Exactly solvable pieces for the SU(3) Heisenberg model on the rhombus-decorated CdSO₄ net, J = (1/4, 1)

SU(3) spins, each with three colours, sit on the infinite CdSO₄ net with every bond replaced by two paths of two bonds. Its 3D cell has ten sites (A1, A2, B1 to B4, C1 to C4), and B1(−1,0,0) is B1 shifted by (−1,0,0) cells. Each cell's 16 bonds form two symmetry classes:
class 1, J₁ = 1/4: A1–B1, A1–B1(−1,0,0), A1–B4, A1–B4(1,0,0), A2–B2, A2–B2(0,−1,0), A2–B3, A2–B3(0,−1,0) (making one-dimensional strands)
class 2, J₂ = 1: A1–C1, A1–C2, A1–C3, A1–C4(0,0,1), A2–C1, A2–C2, A2–C3(0,0,−1), A2–C4 (making one-dimensional strands)
H = Σ J Pᵢⱼ counts each bond once, and Pᵢⱼ swaps two sites' colours. Bound the ground-state energy per site, e.

Decimal bounds are rounded outwards (lower ones down, upper ones up). Gaps and percentages come from the printed numbers.

Let pₖ be the mean of ⟨P⟩ over class k. The classes have 4/5 and 4/5 bonds per site, so e = (1/5)p₁ + (4/5)p₂. An operator inequality on a small piece, averaged over its symmetry copies, constrains p₁ and p₂ in any state. Minimizing e under such constraints gives a lower bound. A piece's sites are numbered as listed. The sum C of all swaps within a set equals Σ (column − row) over the boxes of its Young diagram, which has at most three rows, and subsets' diagrams combine by the Littlewood–Richardson rule. Diagrams are given by row lengths, in the order of the C terms.

Single bonds allow −1 ≤ p₁, p₂ ≤ 1, so e ≥ −1, with the optimum p = (−1, −1).

Stars.
(a) On the four-arm star {A1, C1, C2, C3, C4(0,0,1)}, P₁₂+P₁₃+P₁₄+P₁₅ = C(1…5) − C(2…5) has minimum −2, at [2,2,1] [2,2] (C = −2, 0) and [3,1,1] [3,1] (C = 0, 2), and next −1, at [4,1] [4] (C = 5, 6). Its four bonds of class 2 give 4p₂ ≥ −2, which the last optimum's −4 violates.
(b) On the eight-arm star {A1, B1, B4, C1, C2, C3, B1(−1,0,0), B4(1,0,0), C4(0,0,1)}, P₁₂+P₁₃+P₁₄+P₁₅+P₁₆+P₁₇+P₁₈+P₁₉ = C(1…9) − C(2…9) has minimum −2, at [4,4,1] [4,4] (C = 6, 8), [5,3,1] [5,3] (C = 8, 10), [6,2,1] [6,2] (C = 12, 14) and others, and next −1. Its bonds 1–2, 1–3, 1–7, 1–8 (class 1) and 1–4, 1–5, 1–6, 1–9 (class 2) give 4p₁ + 4p₂ ≥ −2, which the last optimum's −8 violates.
By (a) and (b), e = (3/20)(4p₂) + (1/20)(4p₁ + 4p₂) ≥ −3/10 − 1/10 = −2/5, now at p = (0, −1/2).

Complete multipartite pieces.
(c) On the square {A1, A2, C1, C2} (opposite corners first), P₁₃+P₁₄+P₂₃+P₂₄ = C(1…4) − C(3,4) − C(1,2) has minimum −2, at [2,1,1] [2] [1,1] (C = −2, 1, −1) and [2,2] [2] [2] (C = 0, 1, 1), up to swapping like groups of sites, and next 0, for example at [2,1,1] [1,1] [1,1] (C = −2, −1, −1). Its four bonds of class 2 give 4p₂ ≥ −2, which the last optimum's −2 just meets.
They gain nothing, as p = (0, −1/2) still satisfies both inequalities kept for these pieces. The other is 4p₁ ≥ −2, from equal weights on the square {A1, A1(1,0,0), B1, B4(1,0,0)} (opposite corners first).

Trial states give upper bounds.
A group of n sites, antisymmetrized in n colours, has P = −1 inside. Between groups of n and m sites with s colours in common, ⟨P⟩ = s/(nm).
Colour {A1, C1, C3} with 1,2,3, {A2, C2, C4} with 1,2,3, {B1} with 1, {B2} with 1, {B3} with 1 and {B4} with 1, and repeat in every cell. Then p₁ = 1/3 and p₂ = (4 × (−1) + 4 × 1/3)/8 = −1/3, so e ≤ −1/5 = −0.2.
Random colours have e = 1/3, and the trial state gains 8/15 on that.

Each row keeps the pieces above it, except in the last column. Gaps run from the exact fractions above to the −1/5 of the trial state, relative to that gain.
pieces added | inequalities kept for these pieces (the strongest for each left side) | e ≥ | gap | e ≥ from these and single bonds
single bonds | 4 | −1.0000 | 150% | −1.0000
stars | 7 | −0.4000 | 38% | −0.4000
complete multipartite pieces | 2 | −0.4000 | 38% | −0.5000
The last column also rests on:
  for complete multipartite pieces, e = (1/5)(4p₂) + (1/20)(4p₁) ≥ −2/5 − 1/10 = −1/2
Of the inequalities kept in all rows together, five aren't printed above, as no bound in the table needs them.

So −0.4000 ≤ e ≤ −0.2000. The trial state leaves slack 2/3 in (a) and 2 in (b). Multiplied by 3/20 and 1/20, that is 50% and 50% of the gap of 1/5. With e ≤ −1/5, single bonds and the lettered inequalities force p₁ ≥ −0.334; −0.500 ≤ p₂ ≤ −0.166. Separable pairs have p₂ ≥ 0, so there are entangled bonds in class 2.

Varying J₁ alone also uses:
  4p₁ ≥ −2, from equal weights on the four-arm star {A1, B1, B4, B1(−1,0,0), B4(1,0,0)}
The bound is then a broken line:
J₁ | optimal p | e ≥
0 to 1 | (0, −1/2) | −2/5
1 to 2 | (−1/2, 0) | −(2/5)J₁